Lehmann's bounds on three ¹Σ⁺ levels of NeB¹³⁺ at R = 0.25 bohr

Two electrons move in the continuum around fixed nuclei: Ne and B are a distance R apart, where R = 0.25. In atomic units Ĥ = h₁ + h₂ + 1/r₁₂, with h = −∇²/2 − 10/r_Ne − 5/r_B. Energies omit the nuclear repulsion, 50/0.25 = 200. The point group is C∞v, of whose rotations about the z axis only multiples of 45° are used to sort the states. In the sector ¹Σ⁺ (totally symmetric), the levels are E₀ ≤ E₁ ≤ …, with each multiplet counted once. Enclose the lowest few together.

Energy bounds are rounded outwards (lower ones and ρ down, upper ones up), and certified gaps are rounded up. Heights above E₀ and their percentages come from the printed bounds.

The states of h below −9.4 are counted by the eigenvalues above 1 of its Birman–Schwinger kernel. Expanding that in 1300 Sturmians, with a bound on the rest, shows that eigenvalue number 15 is at most 0.898, so there are only 14: 6×σ + 3×π + δ. Gaussian orbitals |i⟩ approximate those, and 4×σ + 2×π more, marked °, allow for correlation. Bounds on their residuals prove h ≥ Σ eᵢ|i⟩⟨i| − 9.4(1 − P), where P projects on all 22. These are the main ones used below, with their radius about the centre of charge, their mean inverse distance from each kind of centre (which shows where they sit) and their e:

orbital | √⟨r²⟩ | ⟨1/r_Ne⟩ | ⟨1/r_B⟩ | e
1σ | 0.178 | 9.82 | 4.59 | −70.952
2σ | 0.317 | 4.26 | 5.88 | −34.463
3σ | 0.552 | 2.87 | 2.07 | −21.736
4σ | 0.82 | 1.75 | 2.06 | −13.868
5σ | 0.71 | 1.82 | 1.87 | −13.088
6σ | 1.1 | 1.38 | 1.12 | −10.471
7σ° | 0.70 | 2.87 | 4.47 | −4.975

Without repulsion a configuration has its bare energy, the sum of its e. A state with an electron outside P is only known to lie above −70.952 − 9.4 = −80.352, a ceiling on every bound from these orbitals. Bazley's projection restores part of the repulsion: by Cauchy–Schwarz, 1/r₁₂ is at least the operator that is (Q r₁₂ Q)⁻¹ on a set Q of configurations and 0 elsewhere, so that replacement lowers every level.

Alone in Q, a configuration is lifted by 1/⟨r₁₂⟩, which is less than its true ⟨1/r₁₂⟩, while the others stay at their bare energies. The lowest few are:

sector | configuration | bare | ⟨r₁₂⟩ | bare + 1/⟨r₁₂⟩ | ⟨1/r₁₂⟩
¹Σ⁺ | (1σ)² | −70.952 − 70.952 = −141.904 | 0.2174 | −137.30 | 6.22
¹Σ⁺ | 1σ 2σ | −70.952 − 34.463 = −105.415 | 0.3164 | −102.25 | 4.40
¹Σ⁺ | 1σ 3σ | −70.952 − 21.736 = −92.688 | 0.5182 | −90.76 | 2.70
¹Σ⁺ | 1σ 4σ | −70.952 − 13.868 = −84.820 | 0.7914 | −83.56 | 1.73
¹Σ⁺ | 1σ 5σ | −70.952 − 13.088 = −84.040 | 0.6819 | −82.57 | 1.82
¹Σ⁺ | 1σ 6σ | −70.952 − 10.471 = −81.423 | 1.064 | −80.48 | 1.32
¹Σ⁺ | 1σ 7σ° | −70.952 − 4.975 = −75.927 | 0.6267 | −74.33 | 2.78

That projection supplies a ρ ≤ Eₙ. Take the lowest n Ritz functions ψ of K correlated Gaussians, with upper bounds λ and residuals r = (Ĥ − λ)ψ. If their matrix of (Ĥ − x)(Ĥ − ρ) has k negative eigenvalues, then at least k levels lie between x and ρ, so Eₙ₋ₖ > x. That is Lehmann's bound. Even with half its kinetic energy, h is certified to stay above −123. So with T the electrons' kinetic energy and any s > 0, Ĥ + c ≥ (T + s)/2 for c = 246 + s/2. Dividing the product by Ĥ + c gives a weighted bound, in which (ρ + c)μ takes the place of ‖r‖² when x is near λ, for a certified μ ≥ 2⟨r|(T + s)⁻¹|r⟩. For comparison, "one by one" estimates the gap from applying that to single functions from the top down, each taking as its ρ the better of the result for the level above and Bazley's bound on it.

¹Σ⁺ has 10·11/2 (σ⊗σ) + 5·6/2 (π⊗π) + 1·2/2 (δ⊗δ) = 71 configurations. With Q made from the lowest orbitals:

orbitals | size of Q | E₀ ≥ | E₁ ≥ | E₂ ≥ | E₃ ≥
1 | 1 | −137.304 | −105.415 | −92.688 | −84.820
2 | 3 | −137.176 | −102.162 | −92.688 | −84.820
4 | 4 | −137.152 | −102.158 | −92.688 | −84.820
5 | 7 | −137.040 | −102.151 | −90.662 | −84.820
7 | 16 | −137.014 | −102.019 | −90.651 | −83.485
14 | 28 | −136.975 | −102.010 | −90.559 | −83.482
18 | 47 | −136.896 | −101.715 | −90.539 | −83.301
22 | 71 | −136.355 | −101.426 | −90.219 | −83.217

Take n = 3, ρ = −83.22, s = 50 and c = 271. In brackets is each Ritz value's gap to its weighted lower bound, with both rounded outwards:

K | λ₀ | λ₁ | λ₂ | seconds
12 | −135.230 (5.234) | −100.078 (29.091) | −89.150 (29.635) | 0.6
24 | −135.721 (0.898) | −100.899 (5.245) | −89.948 (7.606) | 1.3
48 | −135.807 (0.131) | −101.106 (0.685) | −90.060 (1.471) | 3.0
96 | −135.820 (0.012) | −101.131 (0.064) | −90.082 (0.138) | 7.8
192 | −135.82115 (0.00097) | −101.1335 (0.0055) | −90.084 (0.011) | 23
384 | −135.82124 (0.00013) | −101.13374 (0.00073) | −90.0845 (0.0015) | 92

At K = 384, the certified gaps compare with the estimates from the matrix's diagonal alone:

level | ‖r‖²/(ρ − λ) | unweighted gap | μ(ρ + c)/(ρ − λ) | weighted gap | one by one
E₀ | 53.9/52.60124 ≈ 1.0 | 1.1 | 3.31×10⁻⁵·187.78/52.60124 ≈ 0.00012 | 0.00013 | 0.00016
E₁ | 45.5/17.91374 ≈ 2.5 | 2.6 | 6.92×10⁻⁵·187.78/17.91374 ≈ 0.00073 | 0.00073 | 0.0011
E₂ | 48.5/6.8645 ≈ 7.1 | 7.1 | 5.12×10⁻⁵·187.78/6.8645 ≈ 0.0014 | 0.0015 | 0.0014

level | leading configurations (uncertified) | best enclosure | height above E₀
E₀ | (1σ)² over 99% | [−135.82137, −135.82124] | —
E₁ | 1σ 2σ over 99% | [−101.13447, −101.13374] | [34.68677, 34.68763] (±0.0012%)
E₂ | 1σ 3σ 99% | [−90.0860, −90.0845] | [45.73524, 45.73687] (±0.0018%)